Branching on symmetry in a 2-RDM bound: 8 electrons in 6 orbitals of the nitronium ion with its O1–N–O3 angle at 85°

The nitronium ion (NO₂⁺, SMILES O=[N+]=O, with its heavy atoms numbered from the left), with its O1–N–O3 angle set to 85°. It lies in the yz plane. Bond lengths in Å: O1–N, N–O3 1.09. We keep 8 electrons in 6 delocalized RHF/cc-pVDZ orbitals, named by their main parts, and freeze the other 14. Filled in the mean field: 1 = π(O1–N) + π(N–O3), 2 = πx(O1–N) + πx(N–O3), 3 = πx(O1–N) − πx(N–O3), 4 = π(O1–N) − π(N–O3). Empty: 5 = πx*(O1–N–O3), 6 = σ*(O1–N–O3).

H = Σ h_pq E_pq + ½ Σ (pq|rs)(E_pq E_rs − δ_qr E_ps), where E_pq = a_p†a_q + b_p†b_q, and a and b annihilate up and down electrons. Our bounds are for this finite model, defined by these rounded integrals, with h_pq = h_qp, (pq|rs) = (qp|rs) = (rs|pq) and all others zero. All energies are in millihartree.
h11 = −4881, h22 = −4725, h33 = −4329, h44 = −4299, h55 = −4102, h66 = −3949, h16 = −208, h25 = −8
(11|11) = 607, (11|22) = 535, (11|33) = 480, (11|44) = 507, (11|55) = 546, (11|66) = 614, (22|22) = 566, (22|33) = 519, (22|44) = 491, (22|55) = 558, (22|66) = 567, (33|33) = 582, (33|44) = 532, (33|55) = 495, (33|66) = 491, (44|44) = 567, (44|55) = 478, (44|66) = 509, (55|55) = 586, (55|66) = 582, (66|66) = 682
(12|12) = 25, (13|13) = 12, (14|14) = 102, (15|15) = 35, (16|16) = 129, (23|23) = 147, (24|24) = 13, (25|25) = 137, (26|26) = 22, (34|34) = 21, (35|35) = 116, (36|36) = 11, (45|45) = 11, (46|46) = 63, (56|56) = 28
(11|16) = −21, (11|25) = −49, (22|16) = 3, (22|25) = −36, (33|16) = 76, (33|25) = 80, (44|16) = 79, (44|25) = 54, (55|16) = −31, (55|25) = −72, (66|16) = −45, (66|25) = −73
(12|15) = −8, (12|26) = 4, (12|34) = 14, (12|56) = 14, (13|24) = 10, (13|36) = 10, (13|45) = 8, (14|23) = 100, (14|35) = 84, (14|46) = 73, (15|26) = 6, (15|34) = 7, (15|56) = 4, (16|25) = 96, (23|35) = 124, (23|46) = 74, (24|36) = 8, (24|45) = 8, (26|34) = 9, (26|56) = −11, (34|56) = 8, (35|46) = 67, (36|45) = 7

We want a narrow window on the energy E of the lowest singlet. Does symmetry help more than further positivity conditions? The variational 2-RDM (two-electron reduced density matrix) lower bound, or bootstrap, is a semidefinite program. Its unknowns are the one- and two-body moments (expectation values), and it minimizes ⟨H⟩ under conditions that the true state meets. The moments that it finds, the minimizer, need not be those of any state. They can be taken real, and averaged over spin rotations and the changes of orbitals' signs that leave H unchanged. We start with the sum rules ⟨N⟩ = 8, ⟨E_pq N⟩ = 8⟨E_pq⟩ and ⟨S²⟩ = 0, and with ⟨O†O⟩ ≥ 0 for every O that removes two electrons (the P condition), adds two (Q) or moves one (G). Our plan from the start is to branch on a symmetry. In the first step we compare that with some cheap conditions, and then we set a target for the gap. At each later step we try further conditions, going on to larger ones, up to a limit, if none gains much. We shortlist them by their results, and from that list keep the cheapest that meets the target, or else the cheapest that gains at least three quarters as much as the best.

For orbital 1, say, α1 = a1†a1, β1 = b1†b1, α1′ = 1 − α1, n1 = E11, m1 = 2 − n1, S1 is its spin, and z1, s1 and d1 project on zero, single and double occupation. A configuration lists the number of electrons in each orbital. The upper bound comes from a trial state, here the lowest singlet eigenvector, at −22599.607. Its main configurations, with their weights rounded down, are 222200 94.1%, 220220 2.3%, 221111 1.1%, 112211 0.66%, 202220 0.65%, 212210 0.31%. Numbers are computed in floating point unless they are called proved. Proved bounds are rounded outwards. Unproved energies and gains can be off by 1 in their last digit, as we round them so that they add up. Working uses the printed numbers, an expectation value given without working uses the unrounded moments, and a 0 may be a small number rounded.

Step 1. P, Q and G give −22602.508, which leaves a gap of 2.901. We show a few of the moments, rounded, in units of 10⁻⁴. We mostly pick ones that differ a lot from the trial state's, or that a test below depends on.
moment | meaning | trial state | minimizer
d6 | σ*(O1–N–O3) doubly occupied | 44 | 69
n5 | electrons in πx*(O1–N–O3) | 887 | 951
z1 | orbital 1 empty | 29 | 51
S1·S6 | spin correlation of orbital 1 and σ*(O1–N–O3) | −57 | −50
S4·S5 | spin correlation of orbital 4 and πx*(O1–N–O3) | 10 | −6
E61² | a pair from orbital 1 to σ*(O1–N–O3) | −976 | −1199
E64² | a pair from orbital 4 to σ*(O1–N–O3) | −698 | −967
Against the trial state, the minimizer changes the terms of H that move no electrons by +4.11. Among the others, it saves most on moving a pair from orbital 1 to σ*(O1–N–O3) (−2.87), then a pair from orbital 4 to σ*(O1–N–O3) (−1.70), then a pair from orbital 3 to πx*(O1–N–O3) (−1.46).

To find the numbered tests, we scan thousands of simple inequalities at the minimizer, and pick a few that it breaks, favouring short ones with a large estimated gain.

(1) An odd number of electrons in σ*(O1–N–O3) leaves a net spin. With Y = n6 − 1 and T = 2 S1 + S6, Y + 2Tz is odd, so its square is at least 1, and averaging over rotations gives 3Y² + 4T² ≥ 3.
⟨Y²⟩ = ⟨1 − n6 + 2 d6⟩ = 10000 − 313 + 2(69) = 9825
⟨T²⟩ = ⟨3 s1 + ¾ s6 + 4 S1·S6⟩ = 3(50) + ¾(175) + 4(−50) ≈ 81
⟨3Y² + 4T² − 3⟩ = 3(9825) + 4(81) − 30000 = −201, which is impossible. The trial state gives 51.

Erdahl's T1 condition is ⟨O†O + OO†⟩ ≥ 0 for any sum O of products of three annihilators. The three-body terms cancel. T2 is like T1, but for products of a creator followed by two annihilators. T2′ extends T2 by letting each of its two squares add its own single annihilators, on any of the same orbitals, to O. Braces limit O to some orbitals. Three sets in braces give the orbitals for each of O's three factors. Doublet or quartet limits O to that spin. We can ask that a few orbitals have a positive reduced density matrix, with only the electron numbers and spins that the other orbitals can complete. Its higher moments are new unknowns, shared with any other condition on those orbitals.
A condition's cost is its number of Lagrange multipliers: one for an equation or inequality, and r(r + 1)/2 for each spin block with r rows, which makes 2034 for P, Q and G. Its least eigenvalue is that of its matrix at the current minimizer, in the moments' units, with a row for each distinct product of operators. Its gain is the rise in the bound when we add it and solve again. A density matrix has a row for each allowed state. Higher moments are chosen to make the least eigenvalue as large as possible, even where kept conditions share them.
To search for good orbitals for a type of condition, we estimate the gains of many choices, solve with up to three of the most promising, and list the best. Other candidates may just take the orbitals of a numbered test. In all we solve with 11 conditions, and list 5.
condition | cost | least eigenvalue | gain
quartet T2 on {1,6} | 3 | −9.9 | 0.341
density matrix of {1,6} | 15 | −2.5 | 0.341
(1) for every choice of orbitals | 30 | – | 0.247
T2′ on {1,6} | 81 | −9.9 | 0.341
doublet T1 on {4}{1,2,6}{1,2,5,6} | 120 | −8.6 | 0.065

Now consider symmetry. Every term of H changes the number of electrons in {3,4}, {1,3,6} or {1,4,6} by an even amount, so an eigenstate can be taken to have a definite parity there, which is that of the number of singly occupied orbitals.
{3,4} is even in the trial state, which requires s3 − s4 = 0. The minimizer has ⟨s3 − s4⟩ = 118 − 132 = −14, which shows that it mixes in the other parity.
{1,3,6} is even in the trial state, which requires four inequalities. The minimizer does worst on s1 + s3 − s6 ≥ 0, with ⟨s1 + s3 − s6⟩ = 50 + 118 − 175 = −7, which shows that it mixes in the other parity.
{1,4,6} is even in the trial state, which requires four inequalities. The minimizer does worst on s1 + s4 − s6 ≥ 0, with ⟨s1 + s4 − s6⟩ = 50 + 132 − 175 = 7, which passes this test.

We can add the density matrix of such a set with both parities, or branch: solve once with only its even states and once with only its odd ones, and take the lower of the two bounds.
orbitals | both parities | even | odd | gain
{3,4} | −22602.508 | −22602.463 | −22487.802 | 0.045
{1,3,6} | −22601.818 | −22601.714 | −22341.441 | 0.794
{1,4,6} | −22602.022 | −22601.988 | −22484.849 | 0.520
As planned, we branch. Going by the table, we pick {1,3,6}, which gains more than the best of the conditions above, though we put a low cap on their cost. The density matrix with both parities already gives 0.690 of that gain. Adding all of T1 instead would gain 0.548 at a cost of 2695. The odd branch is already above the trial state, so only the even one needs more work, and its gap is 2.107. We set a target of 0.3. From now on, a density matrix keeps only the states that can occur in that branch.

Step 2. The unit is now 10⁻⁵.
moment | meaning | trial state | minimizer
d6 | σ*(O1–N–O3) doubly occupied | 436 | 621
n5 | electrons in πx*(O1–N–O3) | 8869 | 9361
z2 | orbital 2 empty | 681 | 772
z3 | orbital 3 empty | 2506 | 2735
E64² | a pair from orbital 4 to σ*(O1–N–O3) | −6976 | −9389

(2) An odd number of electrons in πx*(O1–N–O3) leaves a net spin. With Y = n5 − 1 and T = 2 S2 + 2 S3 + S5, Y + 2Tz is odd, so 3Y² + 4T² ≥ 3.
⟨Y²⟩ = ⟨1 − n5 + 2 d5⟩ = 100000 − 9361 + 2(3665) = 97969
⟨T²⟩ = ⟨3 s2 + 3 s3 + ¾ s5 + 8 S2·S3 + 4 S2·S5 + 4 S3·S5⟩ = 3(1053) + 3(1144) + ¾(2030) + 8(−133) + 4(−693) + 4(−753) = 1265.5
⟨3Y² + 4T² − 3⟩ = 3(97969) + 4(1265.5) − 300000 = −1031, which is impossible. The trial state gives 312.

We solve with 24 conditions, and list 12. From a long list like this one we also drop some at random, but never the best of all.
condition | cost | least eigenvalue | gain
quartet T2 on {1,6} | 3 | 0 | 0.000
quartet T2 on {1,4}†{1,6}{4,6} | 21 | −36 | 0.051
(2) for every choice of orbitals | 60 | – | 0.031
density matrix of {2,3,5} | 80 | −4.1 | 0.052
density matrix of {1,2,5} | 80 | −4.9 | 0.154
T2′ on {2,3}†{2,3}{2,5} | 231 | −36 | 0.050
density matrices of {1,2,5}, {1,4,6} and {2,3,5} | 240 | −4.9 | 0.329
T2′ on {1,2,5}†{1,2}{5,6} | 606 | −33 | 0.077
density matrices of {1,2,5,6} and {1,4,5,6} | 728 | −12 | 1.479
T1 on {1,2,4,5,6} | 875 | −14 | 0.005
quartet T2 on {1,2,3,4,5,6}†{1,4,5,6}{2,4,5,6} | 1830 | −92 | 0.647
T1 on {1,4,6}{1,2,4,5,6}{2,3,4,5,6} | 1960 | −98 | 0.131
We keep the density matrices of {1,2,5,6} and {1,4,5,6}, and the gap falls to 0.628.

Step 3. The unit is now 10⁻⁴.
moment | meaning | trial state | minimizer
n5 | electrons in πx*(O1–N–O3) | 887 | 905
m3m4 | holes in orbital 3 times holes in orbital 4 | 129 | 135
m4n6 | holes in orbital 4 times electrons in σ*(O1–N–O3) | 187 | 200
S3·S4 | spin correlation of orbital 3 and orbital 4 | −10 | −15
E63E54 | electrons from orbital 3 to σ*(O1–N–O3) and from orbital 4 to πx*(O1–N–O3) | 810 | 745

(3) This tests the amplitude for moving an electron from orbital 1 to σ*(O1–N–O3) with the T2 operators u = b3†a4a6, v = b3†a1a4, w = b3†a3a5 and x = b4†a3a6, writing (u,v) for ⟨u†v + vu†⟩.
(u,u) = ⟨β3′α4α6 + β3α4′α6′⟩ = ⟨½ m4 − ¼ m3m4 + ¼ m3n6 − ¼ m4n6 + ⅓ S3·S4 + ⅓ S3·S6 + ⅓ S4·S6⟩ = ½(168) − ¼(135) + ¼(158) − ¼(200) + ⅓(−15) + ⅓(11) + ⅓(−94) ≈ 7.1
(v,v) = ⟨α1β3′α4 + α1′β3α4′⟩ = ⟨½ m3 − ¼ m1m3 + ¼ m1m4 − ¼ m3m4 + ⅓ S1·S3 + ⅓ S1·S4 + ⅓ S3·S4⟩ = ½(641) − ¼(26) + ¼(5) − ¼(135) + ⅓(0) + ⅓(−2) + ⅓(−15) ≈ 276
(w,w) = ⟨α3β3′α5 + α3′β3α5′⟩ = ⟨½ m3 − z3 + ⅔ S3·S5⟩ = ½(641) − 256 + ⅔(−83) ≈ 9.2
(x,x) = ⟨α3β4′α6 + α3′β4α6′⟩ = ⟨½ m3 − ¼ m3m4 − ¼ m3n6 + ¼ m4n6 + ⅓ S3·S4 + ⅓ S3·S6 + ⅓ S4·S6⟩ = ½(641) − ¼(135) − ¼(158) + ¼(200) + ⅓(−15) + ⅓(11) + ⅓(−94) ≈ 265
(u,v) = ⟨−a6†a1β3′ + a6†a1α4′⟩ = ⟨−⅓ E61m3 + ⅙ E61m4 + ⅙ E63E31 + ⅙ E64E41⟩ = −⅓(168) + ⅙(19) + ⅙(87) + ⅙(−19) = −41.5
(u,w) = ⟨a4†a6†a5a3⟩ = ⟨⅙ E43E65 − ⅙ E63E45⟩ = ⅙(−23) − ⅙(−22) ≈ −0.2
(u,x) = ⟨−a4†b4†b3a3⟩ = ⟨−½ E43²⟩ = −½(45) = −22.5
(v,w) = ⟨a3†a5†a4a1⟩ = ⟨⅙ E31E54 − ⅙ E51E34⟩ = ⅙(−5) − ⅙(−5) = 0
(v,x) = 0
(w,x) = ⟨−a6†b3†b4a5⟩ = ⟨−⅓ E34E65 − ⅙ E64E35⟩ = −⅓(−267) − ⅙(429) = 17.5
For O = 20u + 3v − 3w + 2x, (O,O) = 400(7.1) + 9(276) + 9(9.2) + 4(265) + 120(−41.5) − 120(−0.2) + 80(−22.5) − 18(0) + 12(0) − 12(17.5) ≈ −499, which is impossible. The trial state gives 423. Mixing in 499/922 ≈ 54% of the trial state would repair it, so alone it can close at most that much of the gap.

A triangle inequality says that the probabilities of an occupation pattern on three spin orbitals and of its opposite have a nonnegative sum.
We solve with 20 conditions, and list 12.
condition | cost | least eigenvalue | gain
(3) alone | 1 | – | 0.009
density matrix of {2,3,4,5} | 159 | −0.25 | 0.055
density matrices of {1,2,3}, {1,2,4}, {1,3,4} and {1,3,5} | 320 | 0.01 | 0.034
doublet T1 on {1,3,6}{1,3,6}{2,4,5} | 378 | −0.37 | 0.001
T2 on {3,4}†{3,4}{1,5,6} | 378 | −1.2 | 0.011
all triangle inequalities | 440 | 1.5 | 0.000
T2′ on {2,3,4,5}†{3,6}{2,3,5} | 1695 | −1.2 | 0.014
quartet T2 on {1,2,3,4,5,6}†{1,4,5,6}{2,4,5,6} | 1830 | −1.5 | 0.028
T1 on {1,4,6}{3,4,5,6}{1,2,3,5,6} | 1901 | −2.5 | 0.045
all of T1 | 2695 | −7.6 | 0.087
T2′ on {1,3,4,5,6} | 10455 | −5.7 | 0.133
T2′ on {1,2,3,4,5}†{1,2,5}{2,3,4,5,6} | 11983 | −11 | 0.260
The last addition has cut the gain of quartet T2 on {1,2,3,4,5,6}†{1,4,5,6}{2,4,5,6} from 0.647 to 0.028. We keep T2′ on {1,2,3,4,5}†{1,2,5}{2,3,4,5,6}, and the gap falls to 0.368.

Step 4.
moment | meaning | trial state | minimizer
m3 | holes in orbital 3 | 629 | 640
m4 | holes in orbital 4 | 158 | 164
n5 | electrons in πx*(O1–N–O3) | 887 | 902
E53² | a pair from orbital 3 to πx*(O1–N–O3) | −3010 | −3033
E64² | a pair from orbital 4 to σ*(O1–N–O3) | −698 | −741
Against the trial state, the minimizer changes the terms of H that move no electrons by +0.92. Among the others, it saves most on moving a pair from orbital 4 to σ*(O1–N–O3) (−0.27), then a pair from orbital 3 to πx*(O1–N–O3) (−0.27), then a pair from orbital 1 to σ*(O1–N–O3) (−0.23).

We solve with 9 conditions, and list 8.
condition | cost | least eigenvalue | gain
quartet T2 on {1,2,3,6}†{1,3,4,5,6}{2,3,4,5,6} | 1830 | −0.75 | 0.018
all of T1 | 2695 | −5.5 | 0.056
T2′ on {2,3,4,5}†{2,5,6}{3,4,6} | 3609 | −0.26 | 0.002
T2 on {2,3,4,5,6} | 9150 | −0.66 | 0.009
T2′ on {1,3,4,5,6} | 10455 | −0.62 | 0.007
T2′ on {1,3,5,6}†{1,2,3,4,5}{1,2,3,4,5,6} | 13458 | −6.0 | 0.102
all of T2 | 27531 | −6.2 | 0.310
all of T2′ | 30201 | −13 | 0.310
We keep T2′ on {1,3,5,6}†{1,2,3,4,5}{1,2,3,4,5,6}, and the gap falls to 0.266.

That meets the target. Without branching, the same additions and the density matrix of {1,3,6} with both parities would leave 0.271. For comparison, the even branch would leave 1.857 with all of T1 at a cost of 2695, or 0.109 with all of T2′ at a cost of 30201.

For the conditions that we kept, the Lagrange multipliers write H as a constant plus terms with nonnegative expectation values (a sum-of-squares certificate, too long to print). Rounding them and the trial state, checking in exact arithmetic and rounding the result outwards proves that the odd branch is at least −22341.441, and that −22599.873 ≤ E ≤ −22599.606.
Evaluating the certificate in the trial state shows where the remaining gap is, rounded so as to add up: 0.053 in Q, 0.064 in G, 0.004 in the density matrix of {1,3,6}, 0.033 in the density matrices of {1,2,5,6} and {1,4,5,6}, 0.037 in T2′ on {1,2,3,4,5}†{1,2,5}{2,3,4,5,6} and 0.075 in T2′ on {1,3,5,6}†{1,2,3,4,5}{1,2,3,4,5,6}. The other condition has under 0.001.